A lower bound from overlapping impurity models for cyclooctatetraene in the Hubbard model

The molecule is C₈H₈, with the SMILES C1=CC=CC=CC=C1. Its eight carbons, numbered in that order, have one π orbital each, and the eight bonds are 1–2–…–8 and 1–8. The Hamiltonian is H = −t Σ hᵢⱼ + U Σ nᵢ↑nᵢ↓, where hᵢⱼ = Σσ (c†ᵢσ cⱼσ + h.c.) hops along a bond. Here t = 1 and U = 1, so energies are in units of t.

We bound E₀, the lowest energy of this finite lattice model with eight π electrons, by writing H as small impurity models plus free electrons.

Bounds are rounded outwards (lower ones down, upper ones up). Gaps and their percentages come from the printed numbers.

The Hückel levels are ±2, ±1.414 (twice) and 0 (twice), so eight free electrons leave an open shell, with two in the two orbitals at 0. The best determinant found, which breaks spin symmetry with |n↑ − n↓| up to 0.33, gives −7.821 and a Lanczos vector of spin 0 over 4900 determinants gives E₀ ≤ −7.952. The difference, 0.131, serves as the correlation energy.

Let P be the spin-summed density matrix of free electrons at a temperature τ. For τ = 0.1, the best of seven tried for single atoms, the chemical potential is 0.00 and the occupations, each rounded from its full value, are over 1.99 (×3), 1.00 (×2) and under 0.01 (×3). In P, atom i is tied to just one other orbital, its bath fᵢ ∝ Σ Pᵢⱼcⱼ over j ≠ i. Since n↑n↓ = 0.5(n − 1)² + 0.5(n − 1), we take from H, for each atom, the two-orbital piece 0.5(nᵢ − 1)² − vΣσ(c†ᵢσfᵢσ + h.c.), with fᵢ normalized. What remains has no interaction, and the lowest energies of all the parts add up to a lower bound, although the fᵢ overlap. A piece's lowest energy is 0.25 − √(0.0625 + 4v²). Below, fᵢ is row i of 100P, rounded and without its smallest entries, for the first of the equivalent atoms; v is tuned; and the slack is the piece's mean in the symmetry-averaged trial state less its bound.

atoms | fᵢ ∝ | v | energy ≥ | slack
1, 2, 3, 4, 5, 6, 7, 8 | 60c₂ + 60c₈ − 10c₄ − 10c₆ | 0.22 | −0.2561 | 0.074

The 8 pieces add up to at least −2.0488. H's one-body matrix less theirs has eigenvalues e = ±1.4885, ±0.9079 (twice) and 0 (twice), and the remainder is Σ e(n − 1) over those orbitals. With 8 electrons Σ e(n − 1) is at least −6.609, so E₀ ≥ −6.609 − 2.0488 = −8.6578. The 8 pieces' slacks add up to 0.592, which is 84% of the 0.7058 between this and the upper bound.

With P unrounded, τ sets how far the baths reach. A piece can also be a bond with its baths (orthogonalized to it and each other), any one-body terms and tuned shares of U. Each bound is found and verified in about 0.02 s for atoms and 0.06 s for bonds, and gaps are shares of the correlation energy.

τ | neighbours' share of Σ Pᵢⱼ², i ≠ j | E₀ ≥ from 8 atoms | gap | E₀ ≥ from 8 bonds | gap
0.1 | 97% | −8.657 | 538% | −8.367 | 317%
0.2 | 97% | −8.657 | 538% | −8.367 | 317%
0.3 | 97% | −8.657 | 538% | −8.366 | 316%
0.5 | 98% | −8.660 | 540% | −8.360 | 311%
0.7 | 99% | −8.665 | 544% | −8.354 | 307%
1 | 99.6% | −8.675 | 552% | −8.349 | 303%
2 | >99.9% | −8.691 | 564% | −8.345 | 300%

At τ = 2, the 8 connected triples with their baths (up to six orbitals, 2.3 s) give E₀ ≥ −8.109, a gap of 120%. Without baths, the bounds and gaps are −9.657 (1302%) for atoms, −9.252 (992%) for bonds, −8.682 (557%) for triples and −8.303 (268%) for connected sets of four. At best, −8.109 ≤ E₀ ≤ −7.952. At other U, the best of those temperatures give:

U | best determinant | E₀ ≤ | τ | E₀ ≥ from atoms | gap | τ | E₀ ≥ from bonds | gap
0.5 | −8.7278 | −8.7625 | 0.1 | −9.1569 | 1137% | 2 | −9.0007 | 686%
2 | −6.126 | −6.568 | 0.1 | −7.657 | 246% | 1 | −7.044 | 108%
4 | −3.748 | −4.603 | 0.7 | −5.799 | 140% | 1 | −4.960 | 42%
8 | −1.968 | −2.666 | 2 | −3.626 | 138% | 2 | −2.899 | 33%